Four spin-½ fermions on a ring with a barrier

Four spin-½ fermions (ħ = m = 1) move in the continuum on a ring of circumference 16, with −8 ≤ x ≤ 8, in the potential v(x) = 2χ[−0.5, 0.5], where χ is 1 on its interval and 0 elsewhere. They have the Rydberg-dressed repulsion w(r) = 2/[1 + r⁶] along the chord r = (16/π)|sin(πΔx/16)|. E is the lowest singlet without flux. What does a flux Φ of half a quantum do?

Bounds, including those on one-particle levels, are rounded outwards (lower ones down, upper ones up). Gaps come from the printed numbers.

The lowest one-particle levels are:
Φ | orbital | free wavenumber | energy to first order in v | certified at least
0 | 1 | 0 | 0 + 0.125 | 0.018
0 | 2, 3 | ±(1/8)π | 0.077 + 0.125 ± 0.122 | 0.079, 0.166
0 | 4, 5 | ±(1/4)π | 0.308 + 0.125 ± 0.113 | 0.317, 0.460
0 | 6, 7 | ±(3/8)π | 0.694 + 0.125 ± 0.098 | 0.714, 0.895
½ | 1, 2 | ±(1/16)π | 0.019 + 0.125 ± 0.124 | 0.019, 0.074
½ | 3, 4 | ±(3/16)π | 0.173 + 0.125 ± 0.118 | 0.178, 0.295
Dropping w gives E ≥ 2 × 0.018 + 2 × 0.079 = 0.194.

A preliminary trial state gives E ≤ 0.75. Bazley's inequality w ≥ P[P(w + c)⁻¹P]⁻¹P − c holds for any projection P and shift c > 0. If P keeps the orbital products with energy under the cutoff 0.75 + 6c, all others stay at or above 0.75, and a finite matrix gives the bound. Projected singly, the pairs in the orbitals (1,1,2,2), even or odd under exchange, would trade means for harmonic means:
pair | number | ⟨w⟩ | 1/⟨1/(w + 0.05)⟩ − 0.05
(1,1) even | 1 | 0.384 | 0.026
(1,2) odd | 3 | 0.271 − 0.258 ≈ 0.013 | 0.002
(1,2) even | 1 | 0.271 + 0.258 ≈ 0.529 | 0.043
(2,2) even | 1 | 0.382 | 0.023
First order is about 0.194 + 0.384 + 3 × 0.013 + 0.529 + 0.382 ≈ 1.528. The cutoff 1.05 keeps 45 singlets and gives 0.432. The best trial state's main configurations in the first eight orbitals have these uncertified weights.
orbitals | energy | in that matrix's lowest state | in the best trial state
(1,1,2,2) | 2 × 0.018 + 2 × 0.079 = 0.194 | 0.8425 | 0.4031
(1,2,3,4) | 0.018 + 0.079 + 0.166 + 0.317 = 0.580 | 0.0180 | 0.0975
(1,1,3,3) | 2 × 0.018 + 2 × 0.166 = 0.368 | 0.0689 | 0.0561
(1,2,2,3) | 0.018 + 2 × 0.079 + 0.166 = 0.342 | 0.0035 | 0.0474
(2,2,3,3) | 2 × 0.079 + 2 × 0.166 = 0.490 | 0.0110 | 0.0424
(1,2,2,5) | 0.018 + 2 × 0.079 + 0.460 = 0.636 | 0.0065 | 0.0378
(1,1,2,6) | 2 × 0.018 + 0.079 + 0.714 = 0.829 | 0.0039 | 0.0363
all others | – | 0.0457 | 0.2794

Rayleigh–Ritz gives upper bounds, and gaps are relative to w's effect, 0.495.
c | cutoff | states | lower | upper | gap | time
0.05 | 1.05 | 45 | 0.43 | 0.77 | 69% | 40 ms
0.15 | 1.65 | 125 | 0.58 | 0.73 | 30% | 60 ms
0.3 | 2.55 | 338 | 0.651 | 0.696 | 9.1% | 0.11 s
0.7 | 4.95 | 1417 | 0.6795 | 0.6887 | 1.9% | 1.1 s
So 0.6795 ≤ E ≤ 0.6887. The trial state has ⟨Σw⟩ ≈ 0.164 and largest natural occupations 1.475, 1.431, 0.555, 0.392.

The same method encloses the other states.
state | bound without w | main orbitals and weight | lower | upper | minus E
lowest triplet at Φ = 0 | 0.281 | (1,1,2,3), 51% | 0.669 | 0.690 | [−0.0197, 0.0105]
lowest quintet at Φ = 0 | 0.580 | (1,2,3,4), 95% | 0.7173 | 0.7248 | [0.0286, 0.0453]
lowest singlet at Φ = ½ | 0.186 | (1,1,2,2), 43% | 0.6688 | 0.6776 | [−0.0199, −0.0019]
lowest triplet at Φ = ½ | 0.290 | (1,1,2,3), 49% | 0.679 | 0.701 | [−0.0097, 0.0215]
lowest quintet at Φ = ½ | 0.566 | (1,2,3,4), 95% | 0.7049 | 0.7125 | [0.0162, 0.0330]
These enclosures do not resolve the ground state's shift. The ground state is a singlet or triplet at Φ = 0 and a singlet at Φ = ½.

Other repulsions give:
w | ground state at Φ = 0 | at Φ = ½ | shift
0.2/[1 + r⁶] | singlet [0.3109, 0.3134] | singlet [0.3005, 0.3029] | [−0.0129, −0.0080]
0.5/[1 + r⁶] | singlet [0.4318, 0.4398] | singlet [0.4200, 0.4274] | [−0.0198, −0.0044]
1/[1 + r⁶] | singlet or triplet [0.534, 0.572] | singlet [0.521, 0.559] | [−0.051, 0.025]
3/[1 + r⁶] | triplet or singlet or quintet [0.697, 0.759] | singlet or quintet or triplet [0.700, 0.750] | [−0.059, 0.053]